Excited levels of a Cornell potential with a softened coupling for bottom–charm mesons, bounded by tangent power laws

In the continuum in three dimensions, H = −0.4∇² + V(r), in GeV and GeV⁻¹, for a reduced mass of 1.25, with V(r) = −0.6(1 − e^(−r))/r + 0.16r. A level (n,ℓ) has n radial nodes and angular momentum ℓ. Bound (0,5), (1,4), (2,2), (2,3), (4,0), (1,5), (3,4), (2,8) and (8,1), with errors relative to each level's kinetic energy.

Bounds are rounded outwards (lower ones down, upper ones up). Errors and gaps come from the printed numbers.

Here V′ = 0.16 + 0.6(1 − e^(−r))/r² − 0.6e^(−r)/r is positive, and V″ = 0.6(2 + 2r + r²)e^(−r)/r³ − 1.2/r³. If V is a convex function of h(r), each tangent c + a h lies below V and bounds every level from below, by min–max. Concavity gives upper bounds. Any contact radius t is valid. The tables round the best t, and give the tangent's a and c, the level in the potential a h, and the bound that results. Errors are measured from the middle of the node count's intervals, in the last table.

For h = −1/r, rV″ + 2V′ = 0.32 + 0.6e^(−r) is positive, so V is convex in h. Then a = 0.04(15 + 4t²) − 0.6(1 + t)e^(−t) and c = 0.32t − 0.6e^(−t). The Coulomb levels give E ≥ c − 0.625a²/N², with N = n + ℓ + 1. This is best where t³V′ = 0.04t(15 + 4t²) − 0.6t(1 + t)e^(−t) equals 0.8N².
level | N | t | a | c | level of a h | lower | error
(0,5) | 6 | 5.4 | 5.248 | 1.7253 | −0.4782 | 1.247 | 11%
(1,4) | 6 | 5.4 | 5.248 | 1.7253 | −0.4782 | 1.247 | 30%
(2,2) | 5 | 4.8 | 4.2578 | 1.5311 | −0.4532 | 1.077 | 55%
(2,3) | 6 | 5.4 | 5.248 | 1.7253 | −0.4782 | 1.247 | 47%
(4,0) | 5 | 4.8 | 4.2578 | 1.5311 | −0.4532 | 1.077 | 87%
(1,5) | 7 | 6.1 | 6.544 | 1.9507 | −0.5462 | 1.404 | 27%
(3,4) | 8 | 6.7 | 7.777 | 2.1433 | −0.5906 | 1.552 | 50%
(2,8) | 11 | 8.3 | 11.621 | 2.6559 | −0.6976 | 1.958 | 29%
(8,1) | 10 | 7.8 | 10.332 | 2.4958 | −0.6672 | 1.828 | 85%

For h = r², rV″ − V′ = −1.8/r² − 0.16 + (1.8/r² + 1.8/r + 0.6)e^(−r) is negative, so V is concave in h. Then a = 0.02(15 + 4t²)/t³ − 0.3(1 + t)e^(−t)/t³ and c = −0.9/t + 0.08t + (0.9/t + 0.3)e^(−t). The oscillator gives E ≤ c + M√(0.4a), with M = 4n + 2ℓ + 3. This is best where t³V′ = 0.04t(15 + 4t²) − 0.6t(1 + t)e^(−t) equals 0.2M².
level | M | t | a | c | level of a h | upper | error
(0,5) | 13 | 5.8 | 0.015299 | 0.3102 | 1.0170 | 1.328 | 5.2%
(1,4) | 15 | 6.4 | 0.013630 | 0.3721 | 1.1076 | 1.480 | 13%
(2,2) | 15 | 6.4 | 0.013630 | 0.3721 | 1.1076 | 1.480 | 21%
(2,3) | 17 | 6.9 | 0.012500 | 0.4220 | 1.2021 | 1.625 | 18%
(4,0) | 19 | 7.5 | 0.011374 | 0.4802 | 1.2816 | 1.762 | 26%
(1,5) | 17 | 6.9 | 0.012500 | 0.4220 | 1.2021 | 1.625 | 11%
(3,4) | 23 | 8.6 | 0.0097731 | 0.5834 | 1.4381 | 2.022 | 18%
(2,8) | 27 | 9.6 | 0.0086722 | 0.6743 | 1.5902 | 2.265 | 11%
(8,1) | 37 | 11.9 | 0.0069007 | 0.8764 | 1.9439 | 2.821 | 23%

For h = √r, rV″ + V′/2 = −0.9/r² + 0.08 + (0.9/r² + 0.9/r + 0.6)e^(−r) is positive, so V is convex in h. Then a = 0.08(15 + 4t²)/t^(3/2) − 1.2(1 + t)e^(−t)/t^(3/2) and c = −1.8/t − 0.16t + (1.8/t + 1.2)e^(−t). By scaling, E ≥ c + 0.4ε(2.5a)^(4/5), where ε is a node-count bound for −∇² + √r.
level | ε | t | a | c | level of a h | lower | error
(0,5) | 3.4424 | 5.6 | 0.845600 | −1.21180 | 2.50614 | 1.2943 | 1.5%
(1,4) | 3.5727 | 6 | 0.86407 | −1.2563 | 2.6464 | 1.390 | 3.8%
(2,2) | 3.5024 | 5.8 | 0.85480 | −1.2338 | 2.5720 | 1.338 | 5.8%
(2,3) | 3.7027 | 6.4 | 0.88275 | −1.3028 | 2.7900 | 1.487 | 5.7%
(4,0) | 3.7933 | 6.7 | 0.89684 | −1.3388 | 2.8947 | 1.555 | 8.4%
(1,5) | 3.7704 | 6.6 | 0.89214 | −1.3267 | 2.8651 | 1.538 | 3.7%
(3,4) | 4.1726 | 7.9 | 0.95329 | −1.4913 | 3.3435 | 1.852 | 6.8%
(2,8) | 4.5307 | 9.1 | 1.00898 | −1.6536 | 3.7991 | 2.145 | 4.7%
(8,1) | 4.9579 | 10.6 | 1.0766 | −1.8658 | 4.3788 | 2.513 | 11%

For h = r, V″ = 0.6(2 + 2r + r²)e^(−r)/r³ − 1.2/r³ is negative, so V is concave in h. Then a = 0.6/t² + 0.16 + (−0.6/t² − 0.6/t)e^(−t) and c = 0.6(2 + t)e^(−t)/t − 1.2/t. By scaling, E ≤ c + 0.4ε(2.5a)^(2/3), where ε is a node-count bound for −∇² + r.
level | ε | t | a | c | level of a h | upper | error
(0,5) | 6.4931 | 5.7 | 0.178053 | −0.20781 | 1.51416 | 1.3064 | 0.93%
(1,4) | 6.9993 | 6.1 | 0.17587 | −0.1949 | 1.6188 | 1.424 | 2.4%
(2,2) | 6.8689 | 6 | 0.17638 | −0.1980 | 1.5917 | 1.394 | 4.7%
(2,3) | 7.5047 | 6.6 | 0.17363 | −0.1808 | 1.7210 | 1.541 | 3.7%
(4,0) | 7.9442 | 7 | 0.17216 | −0.1707 | 1.8114 | 1.641 | 5.8%
(1,5) | 7.637 | 6.7 | 0.17324 | −0.1781 | 1.7487 | 1.571 | 1.9%
(3,4) | 9.1684 | 8.1 | 0.16912 | −0.1479 | 2.0659 | 1.918 | 2.7%
(2,8) | 10.383 | 9.3 | 0.1669307 | −0.12897 | 2.31935 | 2.1904 | 1.2%
(8,1) | 12.4 | 11.1 | 0.16487 | −0.1081 | 2.7471 | 2.639 | 3.2%

A validated node count gives the true levels. They are shown with the gap between the best bounds above, the uncertified kinetic energy and mean radius, and the local power 1 + rV″/V′ there:
level | E between | envelope gap | ⟨T⟩ | ⟨r⟩ | power
(0,5) | 1.30168 and 1.30169 | 2.4% | 0.506 | 5.66 | 0.81
(1,4) | 1.4107 and 1.4108 | 6.3% | 0.542 | 6.13 | 0.83
(2,2) | 1.3690 and 1.3691 | 11% | 0.533 | 6.00 | 0.82
(2,3) | 1.5198 and 1.5199 | 9.4% | 0.577 | 6.59 | 0.85
(4,0) | 1.6059 and 1.6060 | 14% | 0.606 | 7.00 | 0.86
(1,5) | 1.5598 and 1.5599 | 5.6% | 0.585 | 6.72 | 0.85
(3,4) | 1.8989 and 1.8990 | 9.5% | 0.693 | 8.12 | 0.89
(2,8) | 2.18134 and 2.18135 | 5.9% | 0.776 | 9.25 | 0.92
(8,1) | 2.6099 and 2.6100 | 14% | 0.920 | 11.1 | 0.94

Of the eight steps between these levels in order of energy, the envelopes prove (0,5) < (2,2), (1,4) < (2,3), (4,0) < (3,4), (3,4) < (2,8) and (2,8) < (8,1). Convexity in −1/r itself (Baumgartner–Grosse–Martin) puts (1,4) above (0,5) and (2,3) above (1,4), in fact by 0.11 and 0.11. Concavity in r² puts (2,2) below (1,4) and (2,3) below (1,5), in fact by 0.042 and 0.040.